Stretching zero-point energy of silanethiol

Consider the 5 bonds of silanethiol (SMILES [SiH3]S), leaving out all other motion: 1 is S–Si (2.162 Å, a = 1.42 Å⁻¹); 2 and 3 are Si–H (1.491 Å, a = 1.48 Å⁻¹); 4 is Si–H (1.488 Å, a = 1.46 Å⁻¹); 5 is S–H (1.354 Å, a = 1.74 Å⁻¹). With Δrᵢ a bond's extension and aᵢ its Morse parameter, let xᵢ = aᵢΔrᵢ ∈ ℝ, pᵢ = −i∂/∂xᵢ and yᵢ = 1 − exp(−xᵢ). Wilson's kinetic matrix and B3LYP/def2-SVP force constants, rounded and without couplings under 0.4%, give symmetric matrices g and f. In cm⁻¹, H = p·gp + y·fy, with

p·gp = 2.28p₁² + 38(p₂² + p₃²) + 36.9p₄² + 52.2p₅² − 0.95(p₁p₂ + p₁p₃) − 0.64p₁p₄ − 0.24p₁p₅ − 0.84p₂p₃ − 0.88(p₂p₄ + p₃p₄),
y·fy = 29900y₁² + 32600(y₂² + y₃²) + 34400y₄² + 34100y₅² + 1100(y₁y₂ + y₁y₃) + 830y₁y₄ + 740y₂y₃ + 600(y₂y₄ + y₃y₄).

Bound its lowest eigenvalue E. All claims are about this model, not about experiment.

Bounds, including any figure marked "at least", are rounded outwards (lower ones down, upper ones up); within lower bounds, ε and d·η/2 are rounded up, and the bonds' energies down. The percentages below come from the printed numbers.

Uncoupled, each bond would be a Morse oscillator with energy √(gᵢᵢfᵢᵢ) − gᵢᵢ/4, in all 260.5277 + 2·1103.5139 + 1117.4338 + 1321.1239 = 4906.1132. Since |2gᵢⱼpᵢpⱼ| ≤ ε(gᵢᵢpᵢ² + gⱼⱼpⱼ²) for ε = |gᵢⱼ|/√(gᵢᵢgⱼⱼ), and likewise for f, paying for the cross terms leaves the shares (0.85, 0.924, 0.924, 0.941, 0.989) of the gᵢᵢ and (0.951, 0.961, 0.961, 0.969, 1) of the fᵢᵢ. So E ≥ 234.26 + 2·1040.03 + 1067.16 + 1313.9 = 4695.38, and with one quantum in bond 1 the next level is at least 5161.

Completing a square with any vector field F(x) gives p·gp ≥ div F − F·g⁻¹F. Take F = N(y − η) for a matrix N with diagonal d, so that div F = Σdᵢ(1 − yᵢ), and put η = f⁻¹d/2. What remains is a quadratic form, and

E ≥ tr N − d·η/2 whenever f − Nᵀg⁻¹N ⪰ 0.

For N = diag(233.1, 1100.1, 1100.1, 1115.7, 1330.5) that matrix has the pivots 5910, 522, 439, 166, 2.95, and E ≥ 4879.5 − 40.34. The choice N = √(gf) makes the matrix vanish. Its trace is half the sum of the harmonic frequencies 520.4, 2224.5, 2225.6, 2253.8, 2668.4, which before their rounding is at least 4946.3101. It has d = (260.07, 1112.79, 1112.79, 1126.49, 1334.17) and η = (0.00351, 0.0167, 0.0167, 0.0160, 0.0196), whose unrounded values give d·η/2 ≤ 41.0930.

From above, take the product of exp(−bᵢ(1 − mᵢ)xᵢ + bᵢyᵢ), with b = (114.5, 29.29, 29.29, 30.53, 25.56) and means ⟨y⟩ = m = (0.00353, 0.0167, 0.0167, 0.016, 0.0196). Its energy is 2432.81 (kinetic) + 2432.88 (variances) + 41.17 (m·fm). Ritz's method multiplies it by polynomials in y. Each distance below is to the best opposite bound, 4905.222031 or 4905.222047, relative to the anharmonic correction 41.0930.

method | bound | distance | time
N diagonal | ≥ 4839.16 | 161% | 40 ms
N on bonds that meet (19 entries) | ≥ 4905.2146 | 0.018% | 20 ms
N full (25 entries) | ≥ 4905.2171 | 0.012% | 7 ms
degree 0 (1 function) | ≤ 4906.9 | 4.1% | 30 ms
degree 2 (21 functions) | ≤ 4905.245 | 0.056% | 40 ms
degree 4 (126 functions) | ≤ 4905.22214 | 0.00027% | 60 ms
degree 6 (462 functions) | ≤ 4905.222047 | 3.9×10⁻⁵% | 70 ms

Temple's inequality, with the variance 0.003757 at degree 6 and the next level's bound 5161, gives E ≥ 4905.222031. That beats the full N. So 4905.222031 ≤ E ≤ 4905.222047 for silanethiol, and the uncoupled value is too high by at least 0.89.

Forcing some entries of N to zero, and maximizing its trace again, shows what the 5 kinds of pair with the largest |NᵢⱼNⱼᵢ| are worth; the loss is the fall in the lower bound. Couplings are relative to the geometric mean of the diagonal, and the correlation of the y's is the Ritz state's.

pairs | bonds | in g | in f | correlation | loss
(1,2) (1,3) | S–Si, Si–H | −0.051 | 0.018 | −0.027 | 26
(1,4) | S–Si, Si–H | −0.035 | 0.013 | −0.019 | 12
(1,5) | S–Si, S–H | −0.011 | 0 | −0.004 | 5.8
(2,4) (3,4) | Si–H, Si–H | −0.012 | 0.009 | −0.010 | 4.5
(2,5) (3,5) | Si–H, S–H | 0 | 0 | 4×10⁻⁶ | <0.3

For other masses, recalculate the full N, and the Ritz value at degree 6 with b and m adapted to the new g. A deuteron on bond 2 makes g₂₂ = 19.69 and 4597.5003 ≤ E ≤ 4597.5058. A deuteron on bond 4 makes g₄₄ = 19.09 and 4593.0741 ≤ E ≤ 4593.0794. A deuteron on bond 5 makes g₅₅ = 26.9 and 4535.1100 ≤ E ≤ 4535.1149. In this model deuterium therefore prefers bond 5 (S–H), by at least 57 cm⁻¹.

Gaps and ratios use the printed bounds unless stated. Intermediate decimals and uncertified values are each rounded from full precision. The final lower bound is from Temple's inequality.